Relaxation of a shock in a biased exclusion process with up to 2 particles a site

A particle hops from a site with a to a neighbour with b at rate u(a)v(b) times 25/26 to the right and 1/26 to the left, where u(1…2) = 3, 2 and v(0…1) = 1, 4. Detailed balance makes minus the generator similar to a symmetric H = Σhᵢ on the infinite chain. Bound Δ, the infimum of its positive spectrum over finite changes to the empty chain, the full chain and the kink that is empty on the left and full on the right.

All bounds are rounded outwards (lower ones down, upper ones up). The percentage width comes from the printed bounds, as does the percentage after “at least”, which is rounded down.

By occupations, minus the generator has these nonzero blocks on one bond:
01 10: [[3,−3], [−75,75]]/26, eigenvalues 0, 3
02 11 20: [[1,−1,0], [−150,156,−6], [0,−25,25]]/13, characteristic polynomial x(169x² − 2366x + 3781), eigenvalues 0, (91 − 30√5)/13, (91 + 30√5)/13
12 21: [[4,−4], [−100,100]]/13, eigenvalues 0, 8
The largest eigenvalue of any block is at most 61/5. The slowest blocks on two bonds are
001 010 100: [[3,−3,0], [−75,78,−3], [0,−75,75]]/26, eigenvalues 0, 63/26, 93/26
002 011 020 101 110 200: [[2,−2,0,0,0,0], [−300,315,−12,−3,0,0], [0,−50,52,0,−2,0], [0,−75,0,78,−3,0], [0,0,−300,−75,387,−12], [0,0,0,0,−50,50]]/26, eigenvalues 0, 1.78, 1.92, 2.95, 12.3, …
012 021 102 111 120 201 210: [[11,−8,−3,0,0,0,0], [−200,202,0,−2,0,0,0], [−75,0,77,−2,0,0,0], [0,−300,−300,624,−12,−12,0], [0,0,0,−50,58,0,−8], [0,0,0,−50,0,53,−3], [0,0,0,0,−200,−75,275]]/26, eigenvalues 0, 1.80, 2.08, 3.03, 8.03, …
022 112 121 202 211 220: [[1,−1,0,0,0,0], [−150,160,−4,−6,0,0], [0,−100,104,0,−4,0], [0,−25,0,26,−1,0], [0,0,−100,−150,256,−6], [0,0,0,0,−25,25]]/13, eigenvalues 0, 1.81, 1.92, 7.37, 12.9, …
122 212 221: [[4,−4,0], [−100,104,−4], [0,−100,100]]/13, eigenvalues 0, 84/13, 124/13

Upper bounds. A lone particle or hole has the band w(1 − (5/13)cos k), with w = 3 or 8, so Δ ≤ 24/13. A kink's sector has exactly one zero mode, so by min–max the second level of any truncation is at least Δ. The configurations …0022…, …001122…, …0010122…, …002022…, …0012122… give [[2,−2,0,0,0], [−300,323,−3,−12,−8], [0,−75,89,0,0], [0,−50,0,54,0], [0,−200,0,0,219]]/26, whose lowest level is about 0.000519 and whose second is at most 2.00. A droplet, a few particles in the empty chain or holes in the full one, has no zero mode, so its first level counts. It is taken up to translation, at k = 0. Keeping more and more configurations:
sector of | configurations kept | Δ ≤ | seconds, including any abandoned larger truncations
…0022… | 5, 19, 147 | 2.00, 1.821, 1.750 | 0.7
…00122… | 6, 22, 164 | 2.55, 1.83, 1.759 | 0.7
…00200… | 3, 5, 9, 15, 31 | 1.72611, 1.72556, 1.72556, 1.72556, 1.72556 | 0.04
…002100… | 8, 19, 53, 134, 526 | 1.90, 1.89, 1.89, 1.89, 1.89 | 1
…22022… | 3, 5, 9, 15, 31 | 1.798, 1.798, 1.798, 1.798, 1.798 | 0.03
…220122… | 8, 19, 53, 134, 526 | 1.95, 1.95, 1.95, 1.95, 1.95 | 1

Lower bounds. Let εₘ be the least nonzero level of m consecutive terms with open ends. Terms more than 1 apart commute, so their products are ≥ 0, and ‖h‖ ≤ 61/5. Squaring the block and adding its translates, as Knabe did, then gives Δ ≥ (mεₘ − 61/5)/(m − 1), which no length below makes positive. Gosset and Mozgunov's weights j(m + 1 − j) on the terms give (28/27)(ε₆ − 183/140) at m = 6. More flexibly, a semidefinite program makes Σᵢⱼhᵢhⱼ/(m − |i − j|) − γΣhᵢ/m + Y⊗1 − 1⊗Y ≥ 0 on the block, where Y acts on the excited states of m − 1 terms, within each class of strings that they connect. Over all translates Y cancels and only distant products are missing, so H² ≥ γH and Δ ≥ γ.
m | largest matrix | εₘ ≥ | particles in it | Gosset–Mozgunov | unknowns in Y | γ | seconds
2 | 7 | 1.777 | 2 | none | 5 | 1.62 | 0.04
3 | 19 | 1.754 | 2 | none | 57 | 1.7211 | 0.07
4 | 51 | 1.744 | 2 | none | 513 | 1.72486 | 0.3
5 | 141 | 1.738 | 2 | none | 4355 | 1.72549 | 19
6 | 393 | 1.735 | 2 | 0.443 | – | not run | 0.4

What mattered at m = 4. Each version of that inequality is limited by a worst block state (uncertified), whose products at distance 0, 1, … add up to about the best γ, in units of its energy. With Y = 0 it has 14, 37, 36, 13% of its energy on successive terms, whereas Y forces equal shares.
version | % of its energy in the leading parts of h, by particles n on the bond | products by distance | γ
Y = 0 | n = 2: 96, n = 3: 4 | 2.305, −0.663, 0.0004, ≈0 | 1.642
no products beyond distance 1 | n = 2: 97, n = 3: 2, n = 1: 1 | 2.056, −0.355 | 1.701
full | n = 2: 97, n = 1: 3 | 1.919, −0.196, 0.001, 0.0003 | 1.72486

So 1.72549 ≤ Δ ≤ 1.72556, a width of 0.0041% of the upper bound. The sector of …00200… therefore has a level at least 6.5% below the lone particle's and hole's bands.